Density-matrix bounds for hydrazoic acid (HNNN) as N1–N2–N3 bends, (8e, 8o)

The model geometry is planar Cs, with these bond lengths in Å: N1–N2 1.23; N2–N3 1.13; N1–H 0.99. Angles: N1–N2–N3 180°, H–N1–N2 116°. From there the angle N1–N2–N3 is set to θ = 105°, 120°, 135°, 150°, 165° and 180°, the two arms turning rigidly in the molecular plane, so that the dihedral H–N1–N2–N3 is 0°. At each point H is the Coulomb Hamiltonian of 8 electrons in the 8 natural orbitals of a ¹A′ CASSCF/cc-pVDZ solution, with 7 inner orbitals (6 a′, 1 a″) kept full. This finite model is defined by its integrals in double precision, and its lower bounds say nothing about the continuum.

Orbitals at 165° (Cs labels; main atomic weights):
1 (a′): σ(N1–N2); N1 2p 40%, N2 2s 38%
2 (a′): σ(N2–N3); N3 2p 48%, N2 2p 37%
3 (a″): π(N2–N3); N3 2p 60%, N2 2p 34%
4 (a′): in-plane π(N2–N3); N2 2p 47%, N3 2p 47%
5 (a′): in-plane π*(N2–N3); N3 2p 51%, N2 2p 39%
6 (a″): π*(N–N); N2 2p 42%, N3 2p 38%
7 (a′): σ*(N2–N3); N2 2s 36%, N3 2p 31%, N3 2s 13%
8 (a′): σ*(N1–N2); N1 2p 34%, N2 2p 33%, N1 2s 15%

E(θ) is H's lowest singlet eigenvalue, in millihartree (mEh) from −163.837 hartree. The correlation energy will mean its depth below the restricted Hartree–Fock solution of H that is reached from Φ, the closed-shell determinant of these orbitals with most weight in that state. How do the lower bounds hold up along this path, and do MP2 or coupled cluster fall below them?

Energy bounds are rounded outwards (lower ones down, upper ones up), and MP2, CCSD and CCSD(T) energies towards E. The bounds' gaps, and the percentages that follow, come from the printed numbers.

⟨H⟩ is linear in the one- and two-electron density matrices (the moments), so its minimum under conditions that every state obeys is a lower bound, here certified in interval arithmetic. The minimizing moments are called the optimum. With annihilators a, occupations n = a†a and their total N, ⟨B†B⟩ ≥ 0 for any linear combination B of monomials aa (D), a†a† (Q) or a†a (G). For aaa (T1) or a†aa (T2), the three-electron terms cancel in ⟨B†B + BB†⟩ ≥ 0. The moments are spin-invariant, and obey the sum rules ⟨X(N − 8)⟩ = ⟨XS_z⟩ = 0 for X = 1 or a†a.

Full CI gives the trial state Ψ (¹A′), which is numerically exact, so the gaps below are the lower bounds' own slack.
θ | natural occupations | weight of Φ | correlation energy | E ≤
105° | 1.99 1.98 1.95 1.95 0.05 0.05 0.02 0.01 | 0.94 | 130 | −7.702
120° | 1.99 1.98 1.95 1.92 0.08 0.05 0.02 0.01 | 0.92 | 147 | −55.665
135° | 1.99 1.98 1.95 1.92 0.08 0.05 0.02 0.01 | 0.92 | 154 | −101.715
150° | 1.99 1.98 1.95 1.93 0.07 0.05 0.02 0.01 | 0.92 | 155 | −134.789
165° | 1.99 1.98 1.95 1.93 0.07 0.05 0.02 0.01 | 0.93 | 155 | −155.423
180° | 1.99 1.98 1.95 1.94 0.06 0.05 0.02 0.01 | 0.93 | 154 | −165.383

Lower bounds, with each gap as a share of the correlation energy:
θ | DQ | DQG | DQG+T1 | DQG+T1+T2
105° | −839 (639%) | −26.71 (15%) | −14.65 (5.3%) | −8.446 (0.57%)
120° | −890 (568%) | −73.43 (12%) | −62.24 (4.5%) | −56.491 (0.56%)
135° | −913 (527%) | −118.45 (11%) | −108.05 (4.1%) | −102.607 (0.58%)
150° | −935 (516%) | −150.44 (10%) | −140.86 (3.9%) | −135.703 (0.59%)
165° | −952 (514%) | −170.25 (9.6%) | −161.29 (3.8%) | −156.337 (0.59%)
180° | −963 (518%) | −179.81 (9.4%) | −171.13 (3.7%) | −166.293 (0.59%)
mean seconds | 0.1 | 0.2 | 0.5 | 4.0

Next is the DQG optimum, uncertified. An eigenvalue is the least value of a condition's mean square over B with coefficients of norm 1 (– if above −10⁻⁵).
θ | DQG gap | largest difference from Ψ's occupations | T1 eigenvalue | T2 eigenvalue | gap closed by T1
105° | 19.008 | 0.011 | −0.0084 | −0.011 | 63%
120° | 17.765 | 0.014 | −0.0090 | −0.012 | 63%
135° | 16.735 | 0.014 | −0.0084 | −0.011 | 62%
150° | 15.651 | 0.011 | −0.0073 | −0.0093 | 61%
165° | 14.827 | 0.0094 | −0.0064 | −0.0084 | 60%
180° | 14.427 | 0.0081 | −0.0061 | −0.0080 | 60%

At 105°, where the DQG gap is largest in mEh, Ψ has the leading weights |22220000⟩ 0.935, |22111100⟩ 0.015, |22200200⟩ 0.011 (digits are occupations of that point's natural orbitals, in order). The DQG optimum violates T1, for example on orbitals 2 [σ(N–N)], 3 [in-plane π(N2–N3)], 7 [σ*(N2–N3)] and 8 [σ*(N1–N2)]. Take B₁ = a₈↑a₃↑a₂↑ and B₂ = a₇↑a₃↑a₂↑ (braces are anticommutators).
rounded mean of | Ψ | DQG
{B₁†, B₁} = n₂↑n₃↑n₈↑ + (1−n₂↑)(1−n₃↑)(1−n₈↑) = 1 − n₂↑ − n₃↑ − n₈↑ + n₂↑n₃↑ + n₂↑n₈↑ + n₃↑n₈↑ | 0.0039 | 0.0027
{B₂†, B₂} = n₂↑n₃↑n₇↑ + (1−n₂↑)(1−n₃↑)(1−n₇↑) | 0.0020 | 0.0011
{B₁†, B₂} = [n₂↑n₃↑ − (1−n₂↑)(1−n₃↑)]a†₈↑a₇↑ = −(1 − n₂↑ − n₃↑)a†₈↑a₇↑ | −0.0014 | −0.0027
In the last column the cross term's size exceeds the Cauchy–Schwarz limit √(0.0027×0.0011) = 0.0017. For B = B₁ + B₂, ⟨B†B + BB†⟩ = 0.0027 + 0.0011 − 2×0.0027 = −0.0016, against 0.0031 in Ψ. Alone, this 2×2 block gives E ≥ −26.68, closing 0.2% of the gap.

That optimum also violates T2, for example on orbitals 3 [in-plane π(N2–N3)], 4 [π(N2–N3)] and 6 [π*(N–N)]. Take B₁ = a†₃↓a₄↑a₃↑ and B₂ = a†₆↓a₆↑a₄↑.
rounded mean of | Ψ | DQG
{B₁†, B₁} = n₃↑(1−n₃↓)n₄↑ + (1−n₃↑)n₃↓(1−n₄↑) = n₃↓ − n₃↑n₃↓ + n₃↑n₄↑ − n₃↓n₄↑ | 0.0085 | 0.0073
{B₂†, B₂} = n₄↑n₆↑(1−n₆↓) + (1−n₄↑)(1−n₆↑)n₆↓ | 0.0022 | 0.0011
{B₁†, B₂} = −[n₄↑ + (1−n₄↑)]a†₃↑a†₆↓a₆↑a₃↓ = −a†₃↑a†₆↓a₆↑a₃↓ | −0.0023 | −0.0044
In the last column the cross term's size exceeds the Cauchy–Schwarz limit √(0.0073×0.0011) = 0.0028. For B = B₁ + 2B₂, ⟨B†B + BB†⟩ = 0.0073 + 4×0.0011 − 4×0.0044 = −0.0059, against 0.0081 in Ψ. Alone, this 2×2 block gives E ≥ −26.69, closing 0.1% of the gap.

At 165°, Ψ has the leading weights |22220000⟩ 0.926, |22202000⟩ 0.018, |22111100⟩ 0.018. The DQG optimum violates T1, for example on orbitals 1 [σ(N1–N2)], 2 [σ(N2–N3)], 7 [σ*(N2–N3)] and 8 [σ*(N1–N2)]. Take B₁ = a₈↑a₇↑a₁↑ and B₂ = a₈↑a₇↑a₂↑.
rounded mean of | Ψ | DQG
{B₁†, B₁} = n₁↑n₇↑n₈↑ + (1−n₁↑)(1−n₇↑)(1−n₈↑) = 1 − n₁↑ − n₇↑ − n₈↑ + n₁↑n₇↑ + n₁↑n₈↑ + n₇↑n₈↑ | 0.0011 | 0.0017
{B₂†, B₂} = n₂↑n₇↑n₈↑ + (1−n₂↑)(1−n₇↑)(1−n₈↑) | 0.0007 | −0.0004
{B₁†, B₂} = [n₇↑n₈↑ − (1−n₇↑)(1−n₈↑)]a†₁↑a₂↑ = −(1 − n₇↑ − n₈↑)a†₁↑a₂↑ | 0.0006 | 0.0018
The last column's −0.0004 for B₂ is already impossible, and the cross term makes it worse. For B = B₁ − B₂, ⟨B†B + BB†⟩ = 0.0017 − 0.0004 − 2×0.0018 = −0.0023, against 0.0006 in Ψ. Alone, this 2×2 block gives E ≥ −169.87, closing 2.6% of the gap.

That optimum also violates T2, for example on orbitals 3 [π(N2–N3)], 5 [in-plane π*(N2–N3)] and 6 [π*(N–N)]. For B = a†₅↓a₆↑a₃↑, {B†, B} = n₃↑(1−n₅↓)n₆↑ + (1−n₃↑)n₅↓(1−n₆↑) = n₅↓ − n₃↑n₅↓ + n₃↑n₆↑ − n₅↓n₆↑ has the mean 0.0013 in Ψ, but −0.0009 in that optimum. Alone, this inequality gains next to nothing.

At 180°, Ψ has the leading weights |22220000⟩ 0.928, |22111100⟩ 0.018, |22202000⟩ 0.016. The DQG optimum violates T1, for example on orbitals 1 [σ(N1–N2)], 2 [σ(N2–N3)], 7 [σ*(N2–N3)] and 8 [σ*(N1–N2)]. Take B₁ = a₈↑a₇↑a₁↑ and B₂ = a₈↑a₇↑a₂↑.
rounded mean of | Ψ | DQG
{B₁†, B₁} = n₁↑n₇↑n₈↑ + (1−n₁↑)(1−n₇↑)(1−n₈↑) = 1 − n₁↑ − n₇↑ − n₈↑ + n₁↑n₇↑ + n₁↑n₈↑ + n₇↑n₈↑ | 0.0012 | 0.0019
{B₂†, B₂} = n₂↑n₇↑n₈↑ + (1−n₂↑)(1−n₇↑)(1−n₈↑) | 0.0008 | −0.0002
{B₁†, B₂} = [n₇↑n₈↑ − (1−n₇↑)(1−n₈↑)]a†₁↑a₂↑ = −(1 − n₇↑ − n₈↑)a†₁↑a₂↑ | 0.0007 | 0.0021
The last column's −0.0002 for B₂ is already impossible, and the cross term makes it worse. For B = B₁ − B₂, ⟨B†B + BB†⟩ = 0.0019 − 0.0002 − 2×0.0021 = −0.0025, against 0.0006 in Ψ. Alone, this 2×2 block, the better of two tried, gives E ≥ −179.38, closing 3.0% of the gap.

MP2, CCSD (iterated from the CISD amplitudes) and CCSD(T) are floating-point values for the same H, on the restricted Hartree–Fock solution that Φ relaxes to.
θ | HOMO–LUMO gap (hartree) | MP2 | CCSD | CCSD(T)
105° | 0.80 | 9.2 | −4.8 | −6.85
120° | 0.77 | −39.5 | −52.4 | −54.49
135° | 0.76 | −90.1 | −99.0 | −100.28
150° | 0.79 | −127.3 | −132.5 | −133.23
165° | 0.83 | −150.2 | −153.4 | −153.83
180° | 0.85 | −161.1 | −163.40 | −163.78
All the values shown lie above the upper bounds, and so above E.

One point's lower bound and another's upper bound enclose E(105°) − E(180°), which the trial energies put at 157.681.
conditions | at least | at most | width over that
DQG | −26.71 − (−165.383) = 138.673 | −7.702 − (−179.81) = 172.108 | 21%
DQG+T1 | −14.65 − (−165.383) = 150.733 | −7.702 − (−171.13) = 163.428 | 8.1%
DQG+T1+T2 | −8.446 − (−165.383) = 156.937 | −7.702 − (−166.293) = 158.591 | 1.0%
DQG+T1 proves that 180° is the lowest of these points in this orbital space, whereas DQG cannot rule out 165°.